Closed walks for free fermions on an infinite decorated chain of four sites per cell

Each site has one fermion mode, and the number of particles is free. H is the sum of h over all shifts of the site numbers by multiples of 4. Enclose the ground-state energy per cell, e₀, for
  (a) h = (−c₁†c₂ − c₁†c₃ − c₁†c₅ − c₂†c₃ − c₃†c₄ − c₃†c₈ − c₄†c₆ − c₄†c₈ + h.c.) + c₁†c₁ − c₂†c₂ + c₃†c₃ + c₄†c₄
  (b) h = (c₁†c₂ + c₁†c₃ − c₁†c₅ + c₂†c₃ + c₃†c₄ − c₃†c₈ − c₄†c₆ − c₄†c₈ + h.c.)
  (c) h = (c₁†c₂ + c₁†c₃ − c₁†c₅ − c₂†c₃ − c₃†c₄ − c₃†c₈ + c₄†c₆ − c₄†c₈ + h.c.) − c₁†c₁ − c₂†c₂ + c₃†c₃ + c₄†c₄

Bounds, including intermediate ones, are rounded outwards (lower ones down, upper ones up). Percentages come from the rounded numbers as printed.

(a) Let T be the one-particle matrix, with traces per cell. Filling its negative levels gives e₀ = (tr T − S)/2, with S = tr |T|. S is bounded through the traces of powers of T, which are sums over closed walks. Here tr T = 2. Applied to each site's unit vector, T, T² and T³ give the nonzero amplitudes (with × marking repeats)
  site 1: {−1 ×4, 1}, {−2 ×2, −1, 1 ×10, 5}, {−10 ×2, −9, −6, −2 ×6, −1 ×5, 1, 3 ×2, 9}
  site 2: {−1 ×4}, {1 ×8, 2, 4}, {−9, −7, −6 ×2, −3 ×2, −2 ×4, −1 ×8}
  site 3: {−1 ×4, 1}, {−1 ×3, 1 ×8, 2, 5}, {−9 ×2, −8, −7, −2 ×6, −1 ×5, 1 ×3, 7}
  site 4: {−1 ×5, 1}, {−1 ×4, 1 ×8, 2 ×2, 6}, {−10 ×2, −9 ×2, −8, −2 ×6, −1 ×6, 1 ×2, 10}
Their squared norms add up to tr T² = 5 + 4 + 5 + 6 = 20, tr T⁴ = 44 + 28 + 40 + 56 = 168 and tr T⁶ = 446 + 244 + 356 + 558 = 1604. By Hölder's inequality, √((tr T²)³/tr T⁴) ≤ S ≤ √(n tr T²) for n sites. That is √(20³/168) ≤ S ≤ √(4·20), or 6.9006 ≤ S ≤ 8.9443.

By the rows' sums of absolute values, every level has a size x between 0 and 6. Sum over the levels a polynomial that is nonnegative there, and whose only odd power is x:
  (x − 2)²(6 − x)(x + 10) = −x⁴ + 72x² − 256x + 240, so S ≤ (−168 + 72·20 + 240·4)/256 = 279/32 ≤ 8.7188
  (x² − 4x + 3)²(x² + 8x + 19) = x⁶ − 23x⁴ + 235x² − 384x + 171, so S ≤ (1604 − 23·168 + 235·20 + 171·4)/384 = 781/96 ≤ 8.1355
  x(x − 3)²(6 − x)(2x² + 24x + 81) = −2x⁶ + 117x⁴ − 2349x² + 4374x, so S ≥ (2·1604 − 117·168 + 2349·20)/4374 ≥ 6.9803
Finally, e₀ = (2 − S)/2.

Hence −3.0678 ≤ e₀ ≤ −2.4901, a gap of 17% of the upper bound's depth below the spectrum's mean (at 1). A grid of wavevectors gives −2.903 (uncertified).

(b) Here tr T = 0. Applied to each site's unit vector, T, T² and T³ give the nonzero amplitudes
  site 1: {−1 ×2, 1 ×2}, {−1 ×6, 1 ×5, 4}, {−7 ×2, −3 ×3, −2 ×2, −1 ×3, 1 ×2, 2 ×5, 5, 6, 7}
  site 2: {−1, 1 ×2}, {−1 ×4, 1 ×4, 2, 3}, {−8, −3 ×4, −2 ×2, −1 ×3, 1 ×6, 2 ×2, 3, 6, 7}
  site 3: {−1, 1 ×3}, {−2, −1 ×6, 1 ×5, 4}, {−8, −4 ×2, −3 ×3, −2 ×2, −1 ×2, 1 ×2, 2 ×5, 4, 7 ×2, 9}
  site 4: {−1 ×4, 1}, {−2, −1 ×6, 1 ×6, 2, 5}, {−10 ×2, −8 ×2, −3 ×4, −1 ×4, 1 ×2, 2 ×4, 3 ×3, 4, 5, 9}
So tr T² = 4 + 3 + 4 + 5 = 16, tr T⁴ = 27 + 21 + 31 + 45 = 124 and tr T⁶ = 268 + 219 + 350 + 535 = 1372. By Hölder's inequality, √(16³/124) ≤ S ≤ √(4·16), or 5.7473 ≤ S ≤ 8.

Now x ≤ 5:
  (x − 2)²(5 − x)(x + 9) = −x⁴ + 57x² − 196x + 180, so S ≤ (−124 + 57·16 + 180·4)/196 = 377/49 ≤ 7.6939
  (x² − 5x + 5)²(x² + 10x + 30) = x⁶ − 35x⁴ + 575x² − 1250x + 750, so S ≤ (1372 − 35·124 + 575·16 + 750·4)/1250 = 7.3856
  x(2x − 5)²(5 − x)(8x² + 80x + 225) = −32x⁶ + 1300x⁴ − 18125x² + 28125x, so S ≥ (32·1372 − 1300·124 + 18125·16)/28125 ≥ 6.1405
Finally, e₀ = −S/2.

Hence −3.6928 ≤ e₀ ≤ −3.0702, a gap of 20% of the upper bound's depth below the spectrum's mean (at 0). A grid of wavevectors gives −3.537.

(c) Here tr T = 0. Applied to each site's unit vector, T, T² and T³ give the nonzero amplitudes
  site 1: {−1 ×3, 1 ×2}, {−3, −1 ×7, 1 ×3, 2 ×2, 5}, {−13, −10 ×2, −3 ×2, −2, −1 ×2, 1 ×2, 2 ×3, 3 ×2, 4, 9, 10}
  site 2: {−1 ×2, 1 ×2}, {−3, −1 ×5, 1 ×2, 4}, {−8, −7, −2 ×2, −1 ×4, 1 ×5, 3, 4, 7, 10}
  site 3: {−1 ×3, 1 ×2}, {−1 ×7, 1 ×4, 5}, {−8, −7 ×2, −2 ×2, −1, 1 ×6, 2, 3, 5, 9}
  site 4: {−1 ×4, 1 ×2}, {−1 ×7, 1 ×5, 6}, {−8 ×3, −7, −2, −1 ×5, 1 ×3, 2 ×4, 7, 10}
So tr T² = 5 + 4 + 5 + 6 = 20, tr T⁴ = 52 + 32 + 36 + 48 = 168 and tr T⁶ = 622 + 304 + 296 + 418 = 1640. By Hölder's inequality, √(20³/168) ≤ S ≤ √(4·20), or 6.9006 ≤ S ≤ 8.9443.

Now x ≤ 6:
  (x − 2)²(6 − x)(x + 10) = −x⁴ + 72x² − 256x + 240, so S ≤ (−168 + 72·20 + 240·4)/256 = 279/32 ≤ 8.7188
  (x² − 5x + 5)²(x² + 10x + 30) = x⁶ − 35x⁴ + 575x² − 1250x + 750, so S ≤ (1640 − 35·168 + 575·20 + 750·4)/1250 = 8.208
  x(x − 3)²(6 − x)(2x² + 24x + 81) = −2x⁶ + 117x⁴ − 2349x² + 4374x, so S ≥ (2·1640 − 117·168 + 2349·20)/4374 ≥ 6.9967
Finally, e₀ = −S/2.

Hence −4.104 ≤ e₀ ≤ −3.4983, a gap of 17% of the upper bound's depth below the spectrum's mean (at 0). A grid of wavevectors gives −3.903.